Bounds without integrals for a particle on the 4-sphere

(a) A particle on the unit 4-sphere has H = −∇² + V with V = cos²θ + cos⁴θ (ħ²/2m = 1), where θ is the angle from a pole. E₀ is its lowest energy. Enclose E₀ between the extremes of local energies.
(b) As in (a), with V = 2 cos²θ + cos⁴θ.
(c) As in (a), with V = 6 cos²θ + cos⁴θ.

Bounds are rounded outwards (lower ones down, upper ones up). Gaps and percentages come from the rounded numbers as printed.

(a) The ground state has no node, so work among functions of θ alone. Here ∇²ψ = ψ″ + 3ψ′ cot θ, with weight sin³θ. With c = cos θ ∈ [−1, 1], V = c⁴ + c².

The positive function φ = exp(−∫W dθ) has the local energy U = Hφ/φ = V + div W − W², where div W = W′ + 3W cot θ. Barta's inequality gives E₀ ≥ inf U. If φ has finite energy, its energy is an average of U, so E₀ ≤ sup U too.

With W = ac sin θ, U = (a² + 1)c⁴ + (−a² + 5a + 1)c² − a, and inf U is largest near a = −0.265. For W = −(c/4) sin θ,
  div W = 1/4 − 5c²/4 and W² = c²/16 − c⁴/16
  U = 17c⁴/16 − 5c²/16 + 1/4
  U − 9/40 = 17c⁴/16 − 5c²/16 + 1/40 = (17/16)(c² − 5/34)² + 11/5440 ≥ 0
so E₀ ≥ 9/40 = 0.225.

The same form can make sup U small instead. For W = −(2c/5) sin θ,
  div W = 2/5 − 2c² and W² = 4c²/25 − 4c⁴/25
  U = 29c⁴/25 − 29c²/25 + 2/5
  2/5 − U = 29c²/25 − 29c⁴/25 = (29/25)c²(1 − c²) ≥ 0
so E₀ ≤ 2/5 = 0.4. Here φ is smooth and bounded.

So 0.225 ≤ E₀ ≤ 0.400, a gap of 64% of the zero-point energy. Numerically (uncertified) E₀ ≈ 0.2736. On the same scale the lower bound misses it by 18%, and the upper by 46%.

(b) With c = cos θ ∈ [−1, 1], V = c⁴ + 2c².

With W = ac sin θ, U = (a² + 1)c⁴ + (−a² + 5a + 2)c² − a, and inf U is largest near a = −0.444. For W = −(11c/25) sin θ,
  div W = 11/25 − 11c²/5 and W² = 121c²/625 − 121c⁴/625
  U = 746c⁴/625 − 246c²/625 + 11/25
  U − 509/1250 = 746c⁴/625 − 246c²/625 + 41/1250 = (738/625)(c² − 1/6)² + 8c⁴/625 ≥ 0
so E₀ ≥ 509/1250 > 0.407.

The same form can make sup U small instead. For W = −(3c/5) sin θ,
  div W = 3/5 − 3c² and W² = 9c²/25 − 9c⁴/25
  U = 34c⁴/25 − 34c²/25 + 3/5
  3/5 − U = 34c²/25 − 34c⁴/25 = (34/25)c²(1 − c²) ≥ 0
so E₀ ≤ 3/5 = 0.6. Here φ is smooth and bounded.

So 0.407 ≤ E₀ ≤ 0.600, a gap of 42% of the zero-point energy. Numerically (uncertified) E₀ ≈ 0.4556. On the same scale the lower bound misses it by 11%, and the upper by 32%.

(c) With c = cos θ ∈ [−1, 1], V = c⁴ + 6c².

With W = ac sin θ, U = (a² + 1)c⁴ + (−a² + 5a + 6)c² − a, and inf U is largest near a = −1.09. For W = −(9c/8) sin θ,
  div W = 9/8 − 45c²/8 and W² = 81c²/64 − 81c⁴/64
  U = 145c⁴/64 − 57c²/64 + 9/8
  U − 331/320 = 145c⁴/64 − 57c²/64 + 29/320 = (145/64)(c² − 1/5)² + c²/64 ≥ 0
so E₀ ≥ 331/320 > 1.03.

The same form can make sup U small instead. For W = −(7c/5) sin θ,
  div W = 7/5 − 7c² and W² = 49c²/25 − 49c⁴/25
  U = 74c⁴/25 − 74c²/25 + 7/5
  7/5 − U = 74c²/25 − 74c⁴/25 = (74/25)c²(1 − c²) ≥ 0
so E₀ ≤ 7/5 = 1.4. Here φ is smooth and bounded.

So 1.03 ≤ E₀ ≤ 1.40, a gap of 33% of the zero-point energy. Numerically (uncertified) E₀ ≈ 1.116. On the same scale the lower bound misses it by 7.7%, and the upper by 25%.